Two electrons in a plane in a cavity of radius 1: a lower bound from the local energy, built term by term

Electrons 1 and 2 move in the xy plane around a fixed centre. Their distances from it are a and b, and from each other u, and ∇ acts on the coordinates of both. A hard wall confines them to a ≤ 1 and b ≤ 1. E is the ground-state energy. In atomic units
  H = −∇²/2 + V, with V = 1/u.
A large variational calculation gives E ≈ 8.10493 (computed). The task is to prove a lower bound without a basis set.

Use Hylleraas's coordinates s = a + b, t = a − b and u. Let p = ab, and let c = (a² + b² − u²)/(2ab) be the cosine of the angle at the centre. So V = 1/u, and the configurations are |t| ≤ u ≤ s, with a ≤ 1 and b ≤ 1. The lowest state is unique and has no nodes, so it is a function of s, t and u that is even in t. With Δ = ∇²,
  |∇s|² = 2, |∇t|² = 2, |∇u|² = 2, ∇s·∇t = 0, ∇s·∇u = s(1 − c)/u, ∇t·∇u = t(1 + c)/u, Δs = s/p, Δt = −t/p, Δu = 2/u.

The local energy of φ = exp(−S) is
  W = Hφ/φ = V + ΔS/2 − |∇S|²/2.
For any state ψ of this form, integration by parts gives ⟨ψ|H − W|ψ⟩ = ∫|∇ψ − ψ∇φ/φ|²/2 ≥ 0, so E ≥ inf W (Barta's inequality). Here S must be finite inside the region. It may have cusps, but no kink across a surface, which would add a delta function to W. W is concave in the coefficients of S, so optimizing them is a convex problem with one constraint for each configuration, and only a few constraints are active. Adding a multiple of f to S changes W at the rate Δf/2 − ∇S·∇f. It can raise the best bound by at most its coefficient times the sum of these rates, weighted by the active constraints' Lagrange multipliers. Limits are for ε → 0⁺. Where W diverges, the constraint is that its leading coefficient is not negative, and the rates are those of that coefficient. The rates use the printed coefficients. Multipliers and optimized values are only computed. The multipliers add up to 1, apart from those where W diverges, and negligible ones are left out. “Proved” means that W ≥ the bound, with its denominators cleared, was verified rigorously for all configurations by Bernstein subdivision. Proved bounds are rounded down, and the gaps and their percentages come from the bounds and E as printed.

Start with S = αu + β(ln(1 − a²) + ln(1 − b²)), for which
  W = (α + 1)/u − α² − 2β/(1 − a²) − 2βa²/(1 − a²)² − 2β/(1 − b²) − 2βb²/(1 − b²)² − (−βa/(1 − a²) − βb/(1 − b²))² − (βb/(1 − b²) − βa/(1 − a²))² − αs(1 − c)(−βa/(1 − a²) − βb/(1 − b²))/u − αt(1 + c)(βb/(1 − b²) − βa/(1 − a²))/u.
With β = −1 and α = −0.06, E ≥ 5.9 is proved, which leaves a gap of 2.2 to the computed E.
At the optimum, the active constraints are:
  (1) s = 0.7, t = 0, u = 0.7 (in line on opposite sides of the centre): multiplier 1
  (2) s = 1, t = 1 − ε, u = 1 (electron 2 at the centre, electron 1 at the wall, in line on opposite sides of the centre): ε²W → −2β² − 2β, multiplier 2
Constraint (1) lies on s = u, t = 0, where
  W = (α + 1)/u − 16β/(4 − u²) − 16βu²/(4 − u²)² − (α − 4βu/(4 − u²))².

Each new term comes from a scan of simple ones, with constants sized from the variational wave function. Every candidate in turn is added, with all the coefficients roughly optimized, and one is picked by how much of the gap it closes, with a penalty for a long Δf. The other candidates shown are sampled afterwards, favouring those that gain, but leaving out any that beat it or nearly tie. Pairs of the candidates shown are tried too, though some may be skipped. A pair is kept only if it looks clearly better than those tried that include the term picked and have no tiny coefficient. The search also tries dropping a term that it added earlier, or changing any constant in it. These tries are reported only when they are adopted.

Round 1. About 120 candidates are tried for a term γf, including these:
  f = ln(3 + s² + t²), Δf = 8(6 + s² + t²)/(3 + s² + t²)².
  f = s², Δf = 4 + 2s²/p.
  f = ln(2 + u²), Δf = 16/(2 + u²)².
  f = ln(3 + s), Δf = s/(p(3 + s)) − 2/(3 + s)².
  f = u²/(0.3 + s²), Δf = 8/(0.3 + s²) − 8s²(1 − c)/(0.3 + s²)² − 4u²/(0.3 + s²)² − 2s²u²/(p(0.3 + s²)²) + 16s²u²/(0.3 + s²)³.
With all the coefficients optimized again:
  f | rates at (1), (2) | weighted sum | best γ | bound
  ln(3 + s² + t²) | 1.5, 0 | 1.5 | 0.94 | 7.20
  s² | 3.9, 0 | 3.9 | 0.25 | 6.97
  ln(2 + u²) | 0.46, 0 | 0.46 | 1.4 | 6.61
  ln(3 + s) | 0.30, 0 | 0.3 | 1.5 | 6.37
  u²/(0.3 + s²) | −3.0, 0 | −3 | −0.26 | 6.41
Keep ln(3 + s² + t²), so that S = αu + β(ln(1 − a²) + ln(1 − b²)) + γ ln(3 + s² + t²).
With γ = 0.9, β = −1 and α = −0.4, E ≥ 7.19 is proved, which leaves a gap of 0.91.
At the optimum, the active constraints are:
  (1) s = 1.04, t = 0, u = 0.64 (76° apart as seen from the centre): multiplier 1
  (2) s = 1, t = 1 − ε, u = 1 (electron 2 at the centre, electron 1 at the wall, in line on opposite sides of the centre): ε²W → −2β² − 2β, multiplier 1.4
Constraint (1) lies on t = 0, where
  W = −α²(s² − u²)/s² + (α + 1)/u + 8γ/(3 + s²) − 4γs²/(3 + s²)² − 16β/(4 − s²) − 16βs²/(4 − s²)² − (αu/s + 2γs/(3 + s²) − 4βs/(4 − s²))².

Round 2. About 120 candidates are tried for a term δf, including these:
  f = ln(1 + s² + t²), Δf = 8(2 + s² + t²)/(1 + s² + t²)².
  f = t²u, Δf = 2t²(3 + 2c)/u + 4u − 2t²u/p.
  f = a⁴ + b⁴, Δf = 16a² + 16b².
  f = u³/(3 + s)³, Δf = 18u/(3 + s)³ − 18su(1 − c)/(3 + s)⁴ − 3su³/(p(3 + s)⁴) + 24u³/(3 + s)⁵.
One more from the sample is left out, because its weighted sum of rates is unreliable.
With all the coefficients optimized again:
  f | rates at (1), (2) | weighted sum | best δ | bound
  ln(1 + s² + t²) | −0.43, 0 | −0.43 | −0.52 | 7.42
  t²u | 1.3, 0 | 1.3 | no gain (meaning under about 1% of what is left to gain)
  a⁴ + b⁴ | 2.5, 0 | 2.5 | 0.19 | 7.59
  u³/(3 + s)³ | 0.049, 0 | 0.049 | no gain
Keep a⁴ + b⁴, so that S = αu + β(ln(1 − a²) + ln(1 − b²)) + γ ln(3 + s² + t²) + δ(a⁴ + b⁴).
With δ = 0.2, γ = 0.9, β = −0.977 and α = −0.46, E ≥ 7.57 is proved, which leaves a gap of 0.53.
At the optimum, the active constraints are:
  (1) s = 0.64, t = 0.63, u = 0.64 (in line on opposite sides of the centre): multiplier 0.53
  (2) s = 0.94, t = 0.03, u = 0.57 (75° apart as seen from the centre): multiplier 0.44
  (3) s = 1.82, t = 0, u = 0.31 (20° apart as seen from the centre): multiplier 0.03

Round 3. About 120 candidates are tried for a term ηf, including these:
  f = u²/(2 + u), Δf = 8/(2 + u) − 10u/(2 + u)² + 4u²/(2 + u)³.
  f = t²u², Δf = 8t²(2 + c) + 4u² − 2t²u²/p.
  f = u², Δf = 8.
  f = ln(0.3 + s² + t²), Δf = 160(3 + 5s² + 5t²)/(3 + 10s² + 10t²)².
Two more from the sample are left out, because their weighted sums of rates are unreliable.
With all the coefficients optimized again:
  f | rates at (1), (2), (3) | weighted sum | best η | bound
  u²/(2 + u) | 0.26, 0.71, 0.71 | 0.47 | 1.0 | 7.94
  t²u² | −51, 0.65, 0.19 | −27 | no gain
  u² | 1.5, 2.7, 2.1 | 2.0 | 0.16 | 7.84
  ln(0.3 + s² + t²) | −0.96, −0.28, −22 | −1.3 | −0.056 | 7.64
Keep u²/(2 + u), so that S = αu + β(ln(1 − a²) + ln(1 − b²)) + γ ln(3 + s² + t²) + δ(a⁴ + b⁴) + ηu²/(2 + u).
With η = 1, δ = 0.17, γ = 0.84, β = −0.993 and α = −0.9, E ≥ 7.938 is proved, which leaves a gap of 0.17.
At the optimum, the active constraints are:
  (1) s = 0.885, t = 0.33, u = 0.885 (in line on opposite sides of the centre): multiplier 0.515
  (2) s = 0.85, t = 0, u = 0.3 (41° apart as seen from the centre): multiplier 0.39
  (3) s = 1.15, t = 0.58, u = 1.15 (in line on opposite sides of the centre): multiplier 0.09
  (4) s = 1.87, t = 0, u = 0.09 (6° apart as seen from the centre): multiplier 0.005

Round 4. About 110 candidates are tried for a term ζf, including these:
  f = t⁴, Δf = 24t² − 4t⁴/p.
  f = u³/(1 + s)², Δf = 18u/(1 + s)² − 12su(1 − c)/(1 + s)³ − 2su³/(p(1 + s)³) + 12u³/(1 + s)⁴.
  f = ln(2 + s + u), Δf = 2/(u(2 + s + u)) + s/(p(2 + s + u)) − 4/(2 + s + u)² − 2s(1 − c)/(u(2 + s + u)²).
  f = ln(0.3 + s²), Δf = 4/(0.3 + s²) + 2s²/(p(0.3 + s²)) − 8s²/(0.3 + s²)².
  f = u²/(3 + s), Δf = 8/(3 + s) − 4s(1 − c)/(3 + s)² − su²/(p(3 + s)²) + 4u²/(3 + s)³.
  f = t²u².
  f = a³ + b³, Δf = 9s.
With all the coefficients optimized again:
  f | rates at (1), (2), (3), (4) | weighted sum | best ζ | bound
  t⁴ | 0.92, 0, −2.4, 0 | 0.26 | no gain
  u³/(1 + s)² | −0.59, 0.77, −4.1, 0.10 | −0.37 | −0.15 | 7.977
  ln(2 + s + u) | −0.71, 0.84, −3.2, −5.0 | −0.35 | no gain
  ln(0.3 + s²) | −0.91, −1.0, −9.0, −30 | −1.8 | no gain
  u²/(3 + s) | −0.396, 1.06, −3.32, 0.835 | −0.085 | −0.69 | 7.982
  t²u² | 0.081, 0.18, −15, 0.016 | −1.2 | −0.011 | 7.948
  a³ + b³ | 1.4, 2.5, −12, −74 | 0.25 | 0.089 | 7.952
Keep u²/(3 + s), so that S = αu + β(ln(1 − a²) + ln(1 − b²)) + γ ln(3 + s² + t²) + δ(a⁴ + b⁴) + ηu²/(2 + u) + ζu²/(3 + s).
With ζ = −0.7, η = 1.7, δ = 0.18, γ = 0.84, β = −0.986 and α = −0.976, E ≥ 7.976 is proved, which leaves a gap of 0.13.

So far, S = −0.976u − 0.986(ln(1 − a²) + ln(1 − b²)) + 0.84 ln(3 + s² + t²) + 0.18(a⁴ + b⁴) + 1.7u²/(2 + u) − 0.7u²/(3 + s)
gives E ≥ 7.976. The gap is 5.8% of the first one. Optimized, all the terms give 7.982, and leaving out one that was added earlier would give:
  without ln(3 + s² + t²): 7.14
  without a⁴ + b⁴: 7.60
  without u²/(2 + u): 7.59

The search went further. Those steps are left out, as each gained little or was not proved, but they did lead to a better bound. The best one proved is E ≥ 7.999, which leaves a gap of 0.11, and comes from
  S = −0.95u − 0.989(ln(1 − a²) + ln(1 − b²)) + 1.08 ln(3 + s² + t²) + 0.157(a⁴ + b⁴) + 1.48u²/(2 + u) − 0.5u²/(3 + s) − 0.1 ln(1 + s² + t²).